Weighted clusters for the spin-1/2 Heisenberg model in a field on the bond-decorated NbO net, h = 1.2

Spins 1/2 sit on the infinite NbO net with an extra site on every bond. Its 3D cell has nine sites (A1 to A3, B1 to B6), and B6(0,0,1) is B6 shifted by (0,0,1) cells. Each cell's twelve bonds are equivalent, with J = 1: A1–B1, A1–B2, A1–B3, A1–B6(0,0,1), A2–B1, A2–B3(1,1,0), A2–B4, A2–B5(0,1,1), A3–B2(1,0,0), A3–B4, A3–B5, A3–B6.
H = Σ J Sᵢ·Sⱼ − h Σ Sᶻᵢ counts each bond once, with h = 1.2 and ħ = 1. Bound the ground-state energy per site, e.

Bounds are rounded outwards (lower ones down, upper ones up), and the levels in the term-by-term sum down. Gaps and percentages come from the printed numbers.

Let c be the mean of ⟨S·S⟩ over the bonds and m(A), m(B) those of ⟨Sᶻ⟩ over each letter's sites. Then e = (4/3)c − 0.4 m(A) − 0.8 m(B). Let each bond take the field 0.3 |J| from an A site and 0.6 |J| from a B site. One bond splits by its total Sᶻ, with levels −0.25 ± √0.2725, −0.2, 0.7. Term by term, e ≥ −(4/3) × 0.7721 > −1.0295.

Any state bounds e from above. These repeat a unit along the given cell vectors, perhaps with commuting or disjoint gates on top, so that interval arithmetic can evaluate them on the infinite lattice.
optimized unit | repeated by | e ≤
nine unentangled spins | (1,0,0) (0,1,0) (0,0,1) | −0.5366
nine spins with 12 commuting gates exp(−iθSᶻSᶻ), one a bond, in local axes | (1,0,0) (0,1,0) (0,0,1) | −0.6589
one 16-site and one 11-site cluster | (1,1,3) (1,0,0) (0,1,0) | −0.6357
one 16-site and one 11-site cluster joined by five 4-site gates | (1,1,2) (1,0,0) (0,1,−1) | −0.6731

For Anderson's cluster bound, spread one cell's total couplings, 12 for c, −3.6 for m(A) and −7.2 for m(B), over the matching terms in a cluster, to make an operator W. Averaged over its symmetry copies, ⟨W⟩ = 9e in the ground state, so e ≥ λ/9 for its lowest eigenvalue λ. The weights can be tuned, and other terms added with weights that cancel over equivalent places, since neither changes that average. These are six of 44 clusters tried with tuned weights, each the best trade-off of bound and simplicity in its size range, except V, picked as a weaker contrast:
I, A1 with three of its four neighbours and one further site: A1, B1, B2, B6(0,0,1), A2
II, A1 with its four neighbours and two further sites: A1, B1, B3, B2, B6(0,0,1), A3(−1,0,0), A3(0,0,1)
III, A1 with its four neighbours and four further sites: A1, B1, B2, B3, B6(0,0,1), A2, A3(−1,0,0), A3(0,0,1), A2(−1,−1,0)
IV, a bond with its four neighbours and five further sites: A1, B1, A2, B3, A2(−1,−1,0), B3(1,1,0), B2, B6(0,0,1), B1(−1,−1,0), A3(−1,0,0), A3(0,0,1)
V, a dodecagon: A1, B1, A2, B4, A3, B6, A1(0,0,−1), B3(0,0,−1), A2(−1,−1,−1), B5(−1,0,0), A3(−1,0,0), B2
VI, A1 with its four neighbours and eight further sites: A1, B1, B2, B3, B6(0,0,1), A2, A3(−1,0,0), A3(0,0,1), A2(−1,−1,0), B6(−1,0,0), B1(−1,−1,0), B2(1,0,1), B3(1,1,0)

The table has certified lower bounds on e, with the number of free weights in brackets. The gap is from a row's best bound to the best trial state's energy, relative to that energy's magnitude, 0.6731.
cluster | sites | bonds | equal weights | tuned weights | added pair terms | added three-site terms | gap | seconds
I | 5 | 4 | −0.7751 | −0.7226 (4) | −0.7188 (8) | −0.7185 (10) | 6.7% | 0.2
II | 7 | 6 | −0.7410 | −0.6934 (4) | −0.6903 (10) | −0.6899 (18) | 2.5% | 0.7
III | 9 | 8 | −0.7088 | −0.6846 (2) | −0.6845 (4) | −0.6844 (5) | 1.7% | 1
IV | 11 | 10 | −0.7409 | −0.6835 (8) | −0.6826 (30) | −0.6817 (104) | 1.3% | 15
V | 12 | 12 | −0.7098 | none free | none free | none free | 5.5% | 0.4
VI | 13 | 12 | −0.7561 | −0.6830 (4) | −0.6822 (12) | not run | 1.4% | 5
On IV, tuned weights close 85% of the gap from −0.7409, added pair terms 1.3% and added three-site terms 1.3%. The 11 sites of IV beat the 12 of V by 0.0281.

Number the sites of III from 1 to 9. Each row's terms share its weight evenly.
for | terms | equal weight | mean in a ground state of that W | tuned weight
c | 1–2, 1–3, 1–4, 1–5 | 6 | −0.322 | 8.1
c | 2–6, 3–7, 4–9, 5–8 | 6 | −0.465 | 3.9
m(A) | 1 | −0.72 | −0.210 | −2
m(A) | 6, 7, 8, 9 | −2.88 | −0.122 | −1.6
m(B) | 2, 3, 4, 5 | −7.2 | 0.299 | −7.2
Equal weights let c be −0.465 on 2–6 but −0.322 on the equivalent 1–2. Tuning gives these two terms the weights 0.98 and 2.0, and both means become −0.356 in a mixture of the tuned W's lowest states. For total Sᶻ = −3/2, −1/2, 1/2, 3/2, 5/2, W's lowest levels are −3.7168, −6.1605, −6.1609, −6.0567, −5.8783, and no other sector goes below the least of them. With these rounded weights, interval Cholesky factorization proves W ≥ −6.1610, so e ≥ −0.6846.

The best lower bound is the table's entry for IV with added three-site terms, whose certificate isn't printed. So −0.6817 ≤ e ≤ −0.6731, which is 0.1365 to 0.1451 below the unentangled state's −0.5366. Diagonalizing 9 sites with periods (1,0,0) (0,1,0) (0,0,1) gives an uncertified −0.6875, which the lower bound rules out for the infinite lattice.
uncertified mean | optimum of cluster IV | best trial state | difference × coefficient in e
c | −0.3570 | −0.3548 | 0.0029
m(A) | −0.2740 | −0.3410 | 0.0268
m(B) | 0.3940 | 0.4205 | −0.0212
The last column adds up to 0.0085, which differs from cluster IV's gap of 0.0086 owing to rounding.

Retuning cluster IV, without added terms, at other values of h gives these bounds, beside its uncertified means:
h | e ≥ | c | m(A) | m(B)
0.45 | −0.5596 | −0.37 | −0.27 | 0.37
0.7 | −0.5998 | −0.36 | −0.28 | 0.38
0.95 | −0.6411 | −0.36 | −0.27 | 0.39
1.45 | −0.7280 | −0.34 | −0.20 | 0.38
1.7 | −0.7764 | −0.33 | −0.16 | 0.38
2.2 | −0.8899 | −0.23 | 0.02 | 0.39
Used as a trial state at another h, the original ground state has energy e + (−(1/3)m(A) − (2/3)m(B))(h − 1.2), which can't be below that row's bound. Since e ≤ −0.6731, h = 1.7 gives (1/3)m(A) + (2/3)m(B) ≤ (−0.7764 + 0.6731)/(−0.5) ≤ 0.207 and h = 0.45 gives (1/3)m(A) + (2/3)m(B) ≥ (−0.5596 + 0.6731)/0.75 ≥ 0.151.